Weighted Anderson clusters for the spin-½ Heisenberg polyacene strip

Each cell n ∈ ℤ has spins aₙ, bₙ, cₙ and dₙ of length ½ (ħ = 1), and

H = Σₙ [−aₙ·cₙ − bₙ·dₙ − cₙ·aₙ₊₁ − dₙ·bₙ₊₁ + 1.5 aₙ·bₙ].

Bound the ground-state energy per cell, e, by sharing each coupling among its copies in a finite cluster, equally and then optimally.

Gaps and percentage ranges come from the printed, rounded bounds, and the ranges are rounded outwards (lower ends down, upper ends up).

If the translates of K add up to H, then e is at least K's lowest level. All bounds are verified and rounded outwards. On the consecutive sites c₁, d₁, a₂, b₂, c₂, d₂ (written c₁…d₂), equal shares give

K = −a₂·c₂ − b₂·d₂ − c₁·a₂ − d₁·b₂ + (3/2) a₂·b₂.

The sectors of K begin at (1 − 2√57)/8 ≈ −1.7625 for total spin 0 (5 multiplets), −1.683 for 1 (9), −1.491 for 2 (5) and −0.625 for 3 (1). So e ≥ −1.763.

On b₁…d₂, equal shares give

K = −a₂·c₂ − (1/2) (b₁·d₁ + b₂·d₂) − c₁·a₂ − d₁·b₂ + (3/2) a₂·b₂.

The sectors of K begin at −1.757 for total spin ½ (14 multiplets), −1.685 for 3/2 (14), −1.534 for 5/2 (6) and −0.625 for 7/2 (1). So e ≥ −1.757.

The lowest multiplet has ⟨b₁·d₁⟩ = 0.244 and ⟨b₂·d₂⟩ = 0.208. To first order, moving part of a negative coupling to a copy with a lower mean raises the level. Optimizing and rounding gives

K = −a₂·c₂ − 0.25 b₁·d₁ − 0.75 b₂·d₂ − c₁·a₂ − d₁·b₂ + 1.5 a₂·b₂.

The sectors of K begin at −1.7501 for total spin ½, −1.677 for 3/2, −1.508 for 5/2 and −0.625 for 7/2. So e ≥ −1.751. This cluster's −1.750 in the table below uses the shares before rounding.

Matrix-product states of bond dimension χ give e ≤ −1.651 (χ = 2), −1.690 (χ = 4), −1.704 (χ = 8), −1.705 (χ = 16) and −1.706 (χ = 32 to 48). For 12 of the 32 clusters tried, picked by their results, the table has the lower bound with equal shares, that level's total spin, and the bound with optimized shares. A gap is the distance to −1.706 as a fraction of |e| ≈ 1.706.

cluster | spins | states | equal shares | total spin | gap | optimized | gap | time
c₁…d₂ | 6 | 64 | −1.763 | 0 | 3.3% | −1.763 | 3.3% | 0.01 s
b₁…d₂ | 7 | 128 | −1.757 | ½ | 3.0% | −1.750 | 2.6% | 0.03 s
a₁…d₂ | 8 | 256 | −1.785 | 0 | 4.6% | −1.750 | 2.6% | 0.08 s
c₁…c₃ | 9 | 512 | −1.741 | ½ | 2.1% | −1.734 | 1.6% | 0.1 s
a₁…b₃ | 10 | 1024 | −1.770 | 0 | 3.8% | −1.741 | 2.1% | 0.3 s
b₁…c₃ | 10 | 1024 | −1.754 | 0 | 2.8% | −1.734 | 1.6% | 0.2 s
c₁…d₃ | 10 | 1024 | −1.735 | 0 | 1.7% | −1.732 | 1.5% | 0.1 s
d₁…a₄ | 10 | 1024 | −1.754 | 0 | 2.8% | −1.734 | 1.6% | 0.2 s
b₁…d₃ | 11 | 2048 | −1.736 | ½ | 1.8% | −1.727 | 1.2% | 0.2 s
b₁…a₄ | 12 | 4096 | −1.748 | 0 | 2.5% | −1.727 | 1.2% | 0.4 s
c₁…c₄ | 13 | 8192 | −1.728 | ½ | 1.3% | −1.721 | 0.88% | 1 s
c₁…d₄ | 14 | 16384 | −1.725 | 0 | 1.1% | −1.720 | 0.82% | 2 s

So −1.720 ≤ e ≤ −1.706. The lower bound comes from the row c₁…d₄, whose shares are listed below. The cluster a₁…b₃, which cuts c₀·a₁, d₀·b₁ on the left and a₃·c₃, b₃·d₃ on the right, leaves an optimized gap of 0.035, which is 1.3 times the 0.026 of c₁…d₃, which cuts a₁·c₁, b₁·d₁ on the left and c₃·a₄, d₃·b₄ on the right. On b₁…d₃ optimizing gains 0.009. With the rest kept equal, reweighting aₙ·cₙ, bₙ·dₙ, cₙ·aₙ₊₁ and dₙ·bₙ₊₁ alone recovers 98% of the unrounded gain; aₙ·bₙ alone, under 0.1% (separate gains need not add up).

On c₁…d₄, the rounded shares below, listed from left to right, prove e ≥ −1.720. At the optimum, some state of the lowest level gives all copies of a term one mean. The means are uncertified.

term | copies' means at equal shares | new shares | common mean at the optimum | trial state
aₙ·cₙ | 0.21, 0.21, 0.22 | −0.3, −0.54, −0.16 | 0.211 | 0.207
bₙ·dₙ | 0.21, 0.21, 0.22 | −0.3, −0.54, −0.16 | 0.211 | 0.207
cₙ·aₙ₊₁ | 0.22, 0.21, 0.21 | −0.16, −0.54, −0.3 | 0.211 | 0.207
dₙ·bₙ₊₁ | 0.22, 0.21, 0.21 | −0.16, −0.54, −0.3 | 0.211 | 0.207
aₙ·bₙ | −0.58, −0.58, −0.58 | 0.34, 0.82, 0.34 | −0.583 | −0.585

The classical energy is −1.375, so fluctuations deepen it by 24.0 to 25.1%. Linear spin-wave theory gives −1.6020, above [−1.720, −1.706].

With coupling J on aₙ·bₙ, the cluster b₁…d₂ has these rounded best shares. The upper bounds use χ ≤ 16.

J | equal-share bound | shares of bₙ·dₙ | e ≥ | e ≤
0.375 | −1.157 | −1/3, −2/3 | −1.156 | −1.129
0.75 | −1.339 | −0.25, −0.75 | −1.337 | −1.298
2.25 | −2.223 | −0.1, −0.9 | −2.208 | −2.165
3 | −2.718 | −0.1, −0.9 | −2.693 | −2.654